Inner projections for two electrons on a sphere around a magnetic monopole

Two electrons on a sphere that is pierced evenly by three flux quanta have H = ½(π₁² + π₂²) + V, with V = 20/r along the chord r, for unit radius. For a radius of 20 bohr the energy is E/400 hartree. The π are kinetic momenta, every Landau level is kept, and there is no Zeeman term. E is the second level with total angular momentum 0, whose states are spatially antisymmetric.

Bounds are rounded outwards (lower ones down, upper ones up). Gaps come from the printed numbers.

Write the state as f(r) times the free state in the lowest Landau level. On f, H = 3/2 + K + V, and means ⟨…⟩ have the weight r⁷ on [0, 2]. Here Krᵏ = ¼k(k + 8) rᵏ − k(k + 6) rᵏ⁻², so Kr = −7/r + (9/4)r and Kr² = −16 + 5r². Its levels are 0, 5, 12, 21, 32, … ⟨Krᵏ⟩ = 0 and ⟨r⟩ = 16/9 give ⟨r⁻¹⟩ = 4/7, ⟨r²⟩ = 16/5, ⟨r³⟩ = 64/11, ⟨r⁴⟩ = 32/3 and ⟨r⁵⟩ = 256/13.

Schwarz's inequality gives V ≥ |g⟩⟨g|/⟨g²/V⟩ for any g. Choosing g = (K − ε)f makes this weaker repulsion solvable: it lifts as many of K's levels above ε as the quadratic form G = ⟨fg⟩ + ⟨g²/V⟩ has negative directions. Try f = 1 − (5/16)r², with Kf = 5 − (25/16)r² and 1/V = r/20:
⟨f²⟩ = ⟨1 − (5/8)r² + (25/256)r⁴⟩ = 1 − 2 + 25/24 = 1/24
⟨rf²⟩ = ⟨r − (5/8)r³ + (25/256)r⁵⟩ = 16/9 − 40/11 + 25/13 = 83/1287.
So G = (83/25740)(ε − 5)² − (1/24)(ε − 5), negative from 5.000 to 17.922. K's next level is 12, so this proves only E − 3/2 ≥ 12.

At ε = 18.005, two of three levels must be lifted:
f = 1 − 1.187r + 0.3474r²
g = 8.309/r − 23.5634 + 18.701185r − 4.517937r²
⟨fg⟩ ≈ −0.003381
⟨g²/V⟩ ≈ 0.001733;
f = 1 − 1.754r + 0.6564r²
g = 12.278/r − 28.5074 + 27.63427r − 8.536482r²
⟨fg⟩ ≈ −0.09767492
⟨g²/V⟩ ≈ 0.09767130.
G ≈ [[−0.001648, 8.27×10⁻⁷], [8.27×10⁻⁷, −0.00000362]] is negative definite, so E − 3/2 ≥ 18.005. Bazley's projection on 2, 3, 4, 8 and 16 of K's eigenfunctions gives 12.000, 18.04630, 18.046543, 18.0465626 and 18.046564206.

Building f from the first n of 1, r, r², …, with Rayleigh–Ritz in the same, encloses E − 3/2. Gaps are relative to V's shift of this level, about 13.0.
n | lower | upper | gap | time
3 | 18.00 | 18.16 | 1.2% | 10 ms
4 | 18.0453 | 18.0489 | 0.028% | 10 ms
6 | 18.0465642287 | 18.0465642355 | 5.2×10⁻⁸% | 20 ms
So 19.5465642287 ≤ E ≤ 19.5465642355.